Partition function of an Ising spin glass on a random graph

Spins σ = ±1 on sites a to j have H = −ΣJσσ′ over 19 bonds.
J = 1: ae, bd, cg, dh, ef, fh, fj
J = −1: bg, bh, ci, ej
J = 2: ac, bf, bj, cj, hj
J = −2: aj, bi, dj
Bound ln Z at kT = 2.

Bounds are rounded outwards (lower ones down, upper ones up), and the gaps between them come from the printed numbers.

As a trial state, keep only the tree ae, aj, bf, bi, bj, cg, ci, dh, fh. Correlations multiply along it, with t₁ = tanh(1/2) = 0.4621 and t₂ = tanh(1) = 0.7616, so the other bonds' J⟨σσ⟩ are: ac via jbi, −2t₁t₂³; bd via fh, t₁²t₂; bg via ic, −t₁²t₂; bh via f, −t₁t₂; cj via ib, 2t₁t₂²; dj via hfb, −2t₁²t₂²; ef via ajb, −t₁t₂³; ej via a, t₁t₂; fj via b, t₂²; hj via fb, 2t₁t₂². Gibbs–Bogoliubov adds (t₂² + 4t₁t₂² − 2t₁²t₂² − 3t₁t₂³)/T to 10 ln 2 + 5 ln cosh(1/2) + 4 ln cosh(1), so ln Z ≥ 9.663. Retuning the tree's correlations gives 9.850, with aj moving most, to −0.33.

If a random tree contains each bond with probability ρ, then H is the mean of tree models with couplings J/ρ, and convexity bounds ln Z from above. With the three trees
ac, aj, bd, bf, bi, cg, ej, fh, hj
ac, ae, bj, cg, ci, cj, dh, dj, fj
aj, bf, bg, bh, bi, cj, dj, ef, hj
equally likely, ln Z ≤ 10 ln 2 + 8 ln cosh(3/2) + (1/3) ln cosh(3) + (2/3) ln cosh(3/4) ≤ 14.717. Weighting all spanning trees by Π|J| makes ρ = |J| times the effective resistance: it runs from about 0.28 on fj to about 0.74 on bi. The unrounded values give 14.793.

Any n sites can hold Σρ ≤ n − 1, and within that limit the best ρ evens out |J|/ρ. Taking the densest part each time, and then contracting it, gives the bonds among b, d, f, h, j, with Σ|J| = 13 for four tree bonds; then ac, ae, aj, bi, ci, cj, ef, ej, with Σ|J| = 12 for four tree bonds; then bg, cg, with Σ|J| = 2 for one tree bond. So ln Z ≤ 10 ln 2 + 4 ln cosh(13/8) + 4 ln cosh(3/2) + ln cosh(1) ≤ 14.667, whatever the signs.

Splitting Z by the relative signs of some spins merges them into one, which feels the sum of their fields. Each line bounds one branch's ln Z with its own best ρ, after any constant ΣJσσ′/T among the merged spins.
h = j: field −2a + b + 2c − d − e + 2f; 1 + 9 ln 2 + 2 ln cosh(3/2) + 4 ln cosh(11/8) + 2 ln cosh(1) ≤ 12.7921
h = −j: field 2a − 3b − 2c + 3d + e; −1 + 9 ln 2 + 2 ln cosh(7/4) + 3 ln cosh(3/2) + 2 ln cosh(5/4) + ln cosh(1) ≤ 11.6832
h = j = a: field b + 4c − d + 2f; 8 ln 2 + ln cosh(2) + 3 ln cosh(4/3) + 2 ln cosh(1) + ln cosh(1/2) ≤ 9.9800
h = j = −a: field b − d − 2e + 2f; 2 + 8 ln 2 + 3 ln cosh(4/3) + 2 ln cosh(1) + 2 ln cosh(3/4) ≤ 11.0514
h = −j = a: field −3b + 3d + 2e; 8 ln 2 + 2 ln cosh(7/4) + 2 ln cosh(5/4) + ln cosh(1) + 2 ln cosh(3/4) ≤ 9.9402
h = −j = −a: field −3b − 4c + 3d; −2 + 8 ln 2 + ln cosh(2) + 2 ln cosh(7/4) + ln cosh(3/2) + 2 ln cosh(1) + ln cosh(1/2) ≤ 8.8866
The table sums Z over these branches and those of further splits, giving each its own retuned tree for the lower bound. The spins are picked greedily for the upper bound, in an untimed search. Gaps are relative to ln Z − 10 ln 2, which by enumeration is 3.444.
spins merged | ln Z ≥ | ln Z ≤ | gap | time
hj | 9.971 | 13.078 | 90% | 0.09 s
hja | 10.218 | 11.632 | 41% | 0.1 s
hjab | 10.297 | 11.099 | 23% | 0.2 s
hjabe | 10.305 | 10.696 | 11% | 0.4 s
hjabec | 10.374 | 10.375 | 0.029% | 0.06 s

Of ten rings of 3 bonds, acj, bdh, bdj, bfh, bhj, dhj and efj are frustrated; of 16 rings of 4 bonds, 10 are frustrated. Enumeration gives the levels −13 (×20), −11 (×40), −9 (×44), −7 (×84), … and ln Z = 10.375. Bethe's choice ρ = 1 gives 11.723, which the bounds already show to be too high. At other temperatures, without branching, ln Z is bounded as follows.
T | tree ≥ | exact | reweighted ≤
8 | 7.14 | 7.23 | 7.56
4 | 7.74 | 8.01 | 9.29
1 | 15.92 | 16.28 | 27.73
1/2 | 28.79 | 29.03 | 54.70